Lehmann's and Ritz's bounds from two functions for a linear rotor in an axial field

(a) A linear rotor has H = L² + V with V = 2 cos θ + (1/4) cos²θ, in units of its rotational constant. E₀ < E₁ < … are its levels among functions of θ alone. Enclose E₀ and E₁ with 2 × 2 matrices.
(b) As in (a), with V = 2 cos θ + (1/2) cos²θ.
(c) As in (a), with V = 2 cos θ + 2 cos²θ.

Bounds, including those on roots, are rounded outwards (lower ones down, upper ones up). Percentage gaps come from the rounded numbers as printed.

(a) Here ∇²ψ = ψ″ + ψ′ cot θ, with weight sin θ. With c = cos θ ∈ [−1, 1], V = c²/4 + 2c.

Without V, level n is n(n + 1). Since
  V + 7/4 = c²/4 + 2c + 7/4 = (c + 1)(c/4 + 7/4) ≥ 0
min–max gives E₂ ≥ 6 − 7/4 = 17/4.

Put K = H − 17/4, and take χ₁ = 1 and χ₂ = c. Then Kχ₁ = c²/4 + 2c − 17/4 and Kχ₂ = c³/4 + 2c² − 9c/4. Averaging over the normalized measure, ⟨cⁿ⁺²⟩/⟨cⁿ⟩ = (n + 1)/(n + 3) and odd moments vanish, so ⟨c²⟩ = 1/3, ⟨c⁴⟩ = 1/5 and ⟨c⁶⟩ = 1/7. Then
  A₁₁ = (χ₁, Kχ₁) = ⟨c²/4 + 2c − 17/4⟩ = 1/12 − 17/4 = −25/6
  A₁₂ = (χ₁, Kχ₂) = ⟨c³/4 + 2c² − 9c/4⟩ = 2/3
  A₂₂ = (χ₂, Kχ₂) = ⟨c⁴/4 + 2c³ − 9c²/4⟩ = 1/20 − 3/4 = −7/10
  B₁₁ = (Kχ₁, Kχ₁) = ⟨c⁴/16 + c³ + 15c²/8 − 17c + 289/16⟩ = 1/80 + 5/8 + 289/16 = 187/10
  B₁₂ = (Kχ₁, Kχ₂) = ⟨c⁵/16 + c⁴ + 19c³/8 − 13c² + 153c/16⟩ = 1/5 − 13/3 = −62/15
  B₂₂ = (Kχ₂, Kχ₂) = ⟨c⁶/16 + c⁵ + 23c⁴/8 − 9c³ + 81c²/16⟩ = 1/112 + 23/40 + 27/16 = 159/70
and the overlaps are S = [[1, 0], [0, 1/3]]. A is negative definite, with determinant 89/36.

Write E = 17/4 − s. Ritz's det(A + sS) = 0 is 60s² − 376s + 445 = 0, with roots of at least 4.682 and 1.583. Lehmann's det(B + sA) = 0 is 15575s² − 107372s + 159965 = 0, with roots of at most 4.717 and 2.178. The latter is Ritz's method for 1/K on the vectors Kχ, and gives lower bounds on E₀ and E₁, since K has no third negative level.

So −0.467 ≤ E₀ ≤ −0.432 and 2.072 ≤ E₁ ≤ 2.667, gaps of 1.2% and 21% of the numerical spacing. The uncertified numerical values are −0.4528 and 2.4102.

(b) With c = cos θ ∈ [−1, 1], V = c²/2 + 2c.

Without V, level n is n(n + 1). Since
  V + 3/2 = c²/2 + 2c + 3/2 = (c + 1)(c/2 + 3/2) ≥ 0
min–max gives E₂ ≥ 6 − 3/2 = 9/2.

Put K = H − 9/2, and take χ₁ = 1 and χ₂ = c. Then Kχ₁ = c²/2 + 2c − 9/2 and Kχ₂ = c³/2 + 2c² − 5c/2. Averaging over the normalized measure, ⟨cⁿ⁺²⟩/⟨cⁿ⟩ = (n + 1)/(n + 3) and odd moments vanish, so ⟨c²⟩ = 1/3, ⟨c⁴⟩ = 1/5 and ⟨c⁶⟩ = 1/7. Then
  A₁₁ = (χ₁, Kχ₁) = ⟨c²/2 + 2c − 9/2⟩ = 1/6 − 9/2 = −13/3
  A₁₂ = (χ₁, Kχ₂) = ⟨c³/2 + 2c² − 5c/2⟩ = 2/3
  A₂₂ = (χ₂, Kχ₂) = ⟨c⁴/2 + 2c³ − 5c²/2⟩ = 1/10 − 5/6 = −11/15
  B₁₁ = (Kχ₁, Kχ₁) = ⟨c⁴/4 + 2c³ − c²/2 − 18c + 81/4⟩ = 1/20 − 1/6 + 81/4 = 302/15
  B₁₂ = (Kχ₁, Kχ₂) = ⟨c⁵/4 + 2c⁴ + c³/2 − 14c² + 45c/4⟩ = 2/5 − 14/3 = −64/15
  B₂₂ = (Kχ₂, Kχ₂) = ⟨c⁶/4 + 2c⁵ + 3c⁴/2 − 10c³ + 25c²/4⟩ = 1/28 + 3/10 + 25/12 = 254/105
and the overlaps are S = [[1, 0], [0, 1/3]]. A is negative definite, with determinant 41/15.

Write E = 9/2 − s. Ritz's det(A + sS) = 0 is 15s² − 98s + 123 = 0, with roots of at least 4.8386 and 1.6946. Lehmann's det(B + sA) = 0 is 1435s² − 10268s + 16012 = 0, with roots of at most 4.8591 and 2.2964.

So −0.3591 ≤ E₀ ≤ −0.3386 and 2.2036 ≤ E₁ ≤ 2.8054, gaps of 0.71% and 21% of the numerical spacing. The uncertified numerical values are −0.35089 and 2.53336.

(c) With c = cos θ ∈ [−1, 1], V = 2c² + 2c.

Without V, level n is n(n + 1). Since
  V + 1/2 = 2c² + 2c + 1/2 = 2(c + 1/2)² ≥ 0
min–max gives E₂ ≥ 6 − 1/2 = 11/2.

Put K = H − 11/2, and take χ₁ = 1 and χ₂ = c. Then Kχ₁ = 2c² + 2c − 11/2 and Kχ₂ = 2c³ + 2c² − 7c/2. Averaging over the normalized measure, ⟨cⁿ⁺²⟩/⟨cⁿ⟩ = (n + 1)/(n + 3) and odd moments vanish, so ⟨c²⟩ = 1/3, ⟨c⁴⟩ = 1/5 and ⟨c⁶⟩ = 1/7. Then
  A₁₁ = (χ₁, Kχ₁) = ⟨2c² + 2c − 11/2⟩ = 2/3 − 11/2 = −29/6
  A₁₂ = (χ₁, Kχ₂) = ⟨2c³ + 2c² − 7c/2⟩ = 2/3
  A₂₂ = (χ₂, Kχ₂) = ⟨2c⁴ + 2c³ − 7c²/2⟩ = 2/5 − 7/6 = −23/30
  B₁₁ = (Kχ₁, Kχ₁) = ⟨4c⁴ + 8c³ − 18c² − 22c + 121/4⟩ = 4/5 − 6 + 121/4 = 501/20
  B₁₂ = (Kχ₁, Kχ₂) = ⟨4c⁵ + 8c⁴ − 14c³ − 18c² + 77c/4⟩ = 8/5 − 6 = −22/5
  B₂₂ = (Kχ₂, Kχ₂) = ⟨4c⁶ + 8c⁵ − 10c⁴ − 14c³ + 49c²/4⟩ = 4/7 − 2 + 49/12 = 223/84
and the overlaps are S = [[1, 0], [0, 1/3]]. A is negative definite, with determinant 587/180.

Write E = 11/2 − s. Ritz's det(A + sS) = 0 is 60s² − 428s + 587 = 0, with roots of at least 5.2806 and 1.8526. Lehmann's det(B + sA) = 0 is 82180s² − 659476s + 1187973 = 0, with roots of at most 5.2944 and 2.7304.

So 0.2056 ≤ E₀ ≤ 0.2194 and 2.7696 ≤ E₁ ≤ 3.6474, gaps of 0.45% and 29% of the numerical spacing. The uncertified numerical values are 0.21053 and 3.27524.